A ground-state mean from energy bounds: a cluster–Ising model on an infinite chain of corner-sharing squares

Each site has a spin ½ with Pauli matrices X, Y, Z, and a string is a product of these. H is the sum of h over all shifts of the site numbers by multiples of 3. Its ground-state energy is e₀ for each copy of h. Enclose ⟨O⟩ in any ground state that those shifts leave unchanged, for
  (a) h = −Z₂Z₃X₄Z₅Z₆ − Z₁X₂Z₄ − Z₁X₃Z₄ − Z₁Z₂ − Z₁Z₃ − 2Z₂Z₄ − 2Z₃Z₄
    O = Z₂Z₃X₄Z₅Z₆
  (b) h = −Z₂Z₃X₄Z₅Z₆ − Z₁X₂Z₄ − Z₁X₃Z₄ − 3Y₁Y₂ − 3Y₁Y₃ − 3Y₂Y₄ − 3Y₃Y₄
    O = Z₁X₂Z₄ + Z₁X₃Z₄
  (c) h = −2Z₂Z₃X₄Z₅Z₆ − 2Z₁X₂Z₄ − 2Z₁X₃Z₄ + 2Z₁Z₂ + 2Z₁Z₃ + 3Z₂Z₄ + 3Z₃Z₄
    O = Z₂Z₃X₄Z₅Z₆

Bounds are rounded outwards (lower ones down, upper ones up). Percentages come from the rounded numbers as printed.

(a) For an upper bound, start from the uniform mixture with Z₁Z₂ = Z₁Z₃ = Z₂Z₄ = 1, repeated every three sites. With c = cos θ and s = sin θ, U = exp(iθG/2) has U†PU = cP + i·sPG if P anticommutes with G. Apply U, with all its repeats, in turn for
  G = Y₃Z₄, c₁ = 24/25, s₁ = −7/25
  G = Y₂Z₄, c₂ = 24/25, s₂ = −7/25
  G = Z₃Y₄Z₅Z₆, c₃ = 40/41, s₃ = −9/41
Only products of the fixed strings have nonzero means in the starting state, so ⟨Z₂Z₃X₄Z₅Z₆⟩ = −c₂s₃ = 216/1025, ⟨Z₁X₂Z₄⟩ = −s₂c₃ = 56/205, ⟨Z₁X₃Z₄⟩ = −s₁ = 7/25, ⟨Z₁Z₂⟩ = ⟨Z₂Z₄⟩ = c₂c₃ = 192/205, ⟨Z₁Z₃⟩ = ⟨Z₃Z₄⟩ = c₁c₃ = 192/205. This gives ⟨h⟩ = −216/1025 − 56/205 − 7/25 − 192/205 − 192/205 − 2·(192/205) − 2·(192/205) = −6543/1025 ≤ −6.3834.

From here on, consider only states that H's shifts leave unchanged, so that a string and its shifts have the same mean. If K = h + λO has ⟨K⟩ ≥ L in every such state, then in a ground state λ⟨O⟩ is at least L minus the trial energy.

For λ = 1, K = −Z₁X₂Z₄ − Z₁X₃Z₄ − Z₁Z₂ − Z₁Z₃ − 2Z₂Z₄ − 2Z₃Z₄. On any set of mutually anticommuting strings P, Σ⟨P⟩² ≤ 1, because the operator Σ⟨P⟩P has the mean Σ⟨P⟩² and squares to that same number. These inequalities can be added with weights. The weighted sets
  1 × {Z₁X₂Z₄, Z₁Z₂}
  2 × {Z₁X₂Z₄, Z₂Z₄}
  1 × {Z₁X₃Z₄, Z₁Z₃}
  2 × {Z₁X₃Z₄, Z₃Z₄}
add up to 3⟨Z₁X₂Z₄⟩² + 3⟨Z₁X₃Z₄⟩² + ⟨Z₁Z₂⟩² + ⟨Z₁Z₃⟩² + 2⟨Z₂Z₄⟩² + 2⟨Z₃Z₄⟩² ≤ 6. By Cauchy–Schwarz, with each squared coupling divided by its coefficient in that sum,
  ⟨K⟩² ≤ 6·(1/3 + 1/3 + 1 + 1 + 4/2 + 4/2) = 40,
so ⟨O⟩ ≥ (−√40 + 6.3834) ≥ 0.058.

For λ = −3, K = −4Z₂Z₃X₄Z₅Z₆ − Z₁X₂Z₄ − Z₁X₃Z₄ − Z₁Z₂ − Z₁Z₃ − 2Z₂Z₄ − 2Z₃Z₄. The weighted sets
  1 × {Z₁X₂Z₄, Z₁Z₂}
  1 × {Z₁X₃Z₄, Z₁Z₃}
  2 × {Z₂Z₃X₄Z₅Z₆, Z₂Z₄}
  2 × {Z₂Z₃X₄Z₅Z₆, Z₃Z₄}
add up to 4⟨Z₂Z₃X₄Z₅Z₆⟩² + ⟨Z₁X₂Z₄⟩² + ⟨Z₁X₃Z₄⟩² + ⟨Z₁Z₂⟩² + ⟨Z₁Z₃⟩² + 2⟨Z₂Z₄⟩² + 2⟨Z₃Z₄⟩² ≤ 6. By Cauchy–Schwarz,
  ⟨K⟩² ≤ 6·(16/4 + 1 + 1 + 1 + 1 + 4/2 + 4/2) = 72,
so ⟨O⟩ ≤ (√72 − 6.3834)/3 ≤ 0.701.

Hence 0.058 ≤ ⟨O⟩ ≤ 0.701, which is 32% of [−1, 1]. Numerically (uncertified, on a ring of 12 sites) ⟨O⟩ ≈ 0.180.

(b) For an upper bound, take the uniform mixture with Y₁Y₂ = Y₁Y₃ = Y₂Y₄ = 1, repeated every three sites. Only products of the fixed strings have nonzero means, so ⟨Z₂Z₃X₄Z₅Z₆⟩ = ⟨Z₁X₂Z₄⟩ = ⟨Z₁X₃Z₄⟩ = 0, ⟨Y₃Y₄⟩ = 1. This gives ⟨h⟩ = −3 − 3 − 3 − 3 = −12.

For λ = 1, K = −Z₂Z₃X₄Z₅Z₆ − 3Y₁Y₂ − 3Y₁Y₃ − 3Y₂Y₄ − 3Y₃Y₄. The weighted sets
  1 × {Z₂Z₃X₄Z₅Z₆, Y₁Y₂}
  1 × {Z₂Z₃X₄Z₅Z₆, Y₁Y₃}
  1 × {Z₂Z₃X₄Z₅Z₆, Y₅Y₇}
  1 × {Z₂Z₃X₄Z₅Z₆, Y₆Y₇}
add up to 4⟨Z₂Z₃X₄Z₅Z₆⟩² + ⟨Y₁Y₂⟩² + ⟨Y₁Y₃⟩² + ⟨Y₂Y₄⟩² + ⟨Y₃Y₄⟩² ≤ 4. By Cauchy–Schwarz,
  ⟨K⟩² ≤ 4·(1/4 + 9 + 9 + 9 + 9) = 145,
so ⟨O⟩ ≥ (−√145 + 12) ≥ −0.042.

For λ = −3/2, K = −Z₂Z₃X₄Z₅Z₆ − (5/2)Z₁X₂Z₄ − (5/2)Z₁X₃Z₄ − 3Y₁Y₂ − 3Y₁Y₃ − 3Y₂Y₄ − 3Y₃Y₄. The weighted sets
  2 × {Z₁X₂Z₄, Y₁Y₃}
  2 × {Z₁X₃Z₄, Y₁Y₂}
  3 × {Z₁X₃Z₄, Y₂Y₄}
  3 × {Z₁X₂Z₄, Y₃Y₄}
  1 × {Z₂Z₃X₄Z₅Z₆, Y₁Y₂}
  1 × {Z₂Z₃X₄Z₅Z₆, Y₁Y₃}
add up to 2⟨Z₂Z₃X₄Z₅Z₆⟩² + 5⟨Z₁X₂Z₄⟩² + 5⟨Z₁X₃Z₄⟩² + 3⟨Y₁Y₂⟩² + 3⟨Y₁Y₃⟩² + 3⟨Y₂Y₄⟩² + 3⟨Y₃Y₄⟩² ≤ 12. By Cauchy–Schwarz,
  ⟨K⟩² ≤ 12·(1/2 + (25/4)/5 + (25/4)/5 + 9/3 + 9/3 + 9/3 + 9/3) = 180,
so ⟨O⟩ ≤ (√180 − 12)/(3/2) ≤ 0.945.

Hence −0.042 ≤ ⟨O⟩ ≤ 0.945, which is 25% of [−2, 2]. Numerically ⟨O⟩ ≈ 0.112.

(c) For an upper bound, start from the uniform mixture with Z₁Z₂ = Z₁Z₃ = Z₂Z₄ = −1, repeated every three sites. Apply U, with all its repeats, in turn for
  G = Y₃Z₄, c₁ = 12/13, s₁ = 5/13
  G = Y₂Z₄, c₂ = 12/13, s₂ = 5/13
  G = Z₃Y₄Z₅Z₆, c₃ = 40/41, s₃ = 9/41
Then ⟨Z₂Z₃X₄Z₅Z₆⟩ = c₂s₃ = 108/533, ⟨Z₁X₂Z₄⟩ = s₂c₃ = 200/533, ⟨Z₁X₃Z₄⟩ = s₁ = 5/13, ⟨Z₁Z₂⟩ = ⟨Z₂Z₄⟩ = −c₂c₃ = −480/533, ⟨Z₁Z₃⟩ = ⟨Z₃Z₄⟩ = −c₁c₃ = −480/533. This gives ⟨h⟩ = −2·(108/533) − 2·(200/533) − 2·(5/13) + 2·(−480/533) + 2·(−480/533) + 3·(−480/533) + 3·(−480/533) = −5826/533 ≤ −10.9305.

For λ = 2, K = −2Z₁X₂Z₄ − 2Z₁X₃Z₄ + 2Z₁Z₂ + 2Z₁Z₃ + 3Z₂Z₄ + 3Z₃Z₄. The weighted sets
  2 × {Z₁X₂Z₄, Z₁Z₂}
  3 × {Z₁X₂Z₄, Z₂Z₄}
  2 × {Z₁X₃Z₄, Z₁Z₃}
  3 × {Z₁X₃Z₄, Z₃Z₄}
add up to 5⟨Z₁X₂Z₄⟩² + 5⟨Z₁X₃Z₄⟩² + 2⟨Z₁Z₂⟩² + 2⟨Z₁Z₃⟩² + 3⟨Z₂Z₄⟩² + 3⟨Z₃Z₄⟩² ≤ 10. By Cauchy–Schwarz,
  ⟨K⟩² ≤ 10·(4/5 + 4/5 + 4/2 + 4/2 + 9/3 + 9/3) = 116,
so ⟨O⟩ ≥ (−√116 + 10.9305)/2 ≥ 0.080.

For λ = −4, K = −6Z₂Z₃X₄Z₅Z₆ − 2Z₁X₂Z₄ − 2Z₁X₃Z₄ + 2Z₁Z₂ + 2Z₁Z₃ + 3Z₂Z₄ + 3Z₃Z₄. The weighted sets
  2 × {Z₁X₂Z₄, Z₁Z₂}
  2 × {Z₁X₃Z₄, Z₁Z₃}
  3 × {Z₂Z₃X₄Z₅Z₆, Z₂Z₄}
  3 × {Z₂Z₃X₄Z₅Z₆, Z₃Z₄}
add up to 6⟨Z₂Z₃X₄Z₅Z₆⟩² + 2⟨Z₁X₂Z₄⟩² + 2⟨Z₁X₃Z₄⟩² + 2⟨Z₁Z₂⟩² + 2⟨Z₁Z₃⟩² + 3⟨Z₂Z₄⟩² + 3⟨Z₃Z₄⟩² ≤ 10. By Cauchy–Schwarz,
  ⟨K⟩² ≤ 10·(36/6 + 4/2 + 4/2 + 4/2 + 4/2 + 9/3 + 9/3) = 200,
so ⟨O⟩ ≤ (√200 − 10.9305)/4 ≤ 0.803.

Hence 0.080 ≤ ⟨O⟩ ≤ 0.803, which is 36% of [−1, 1]. Numerically ⟨O⟩ ≈ 0.221.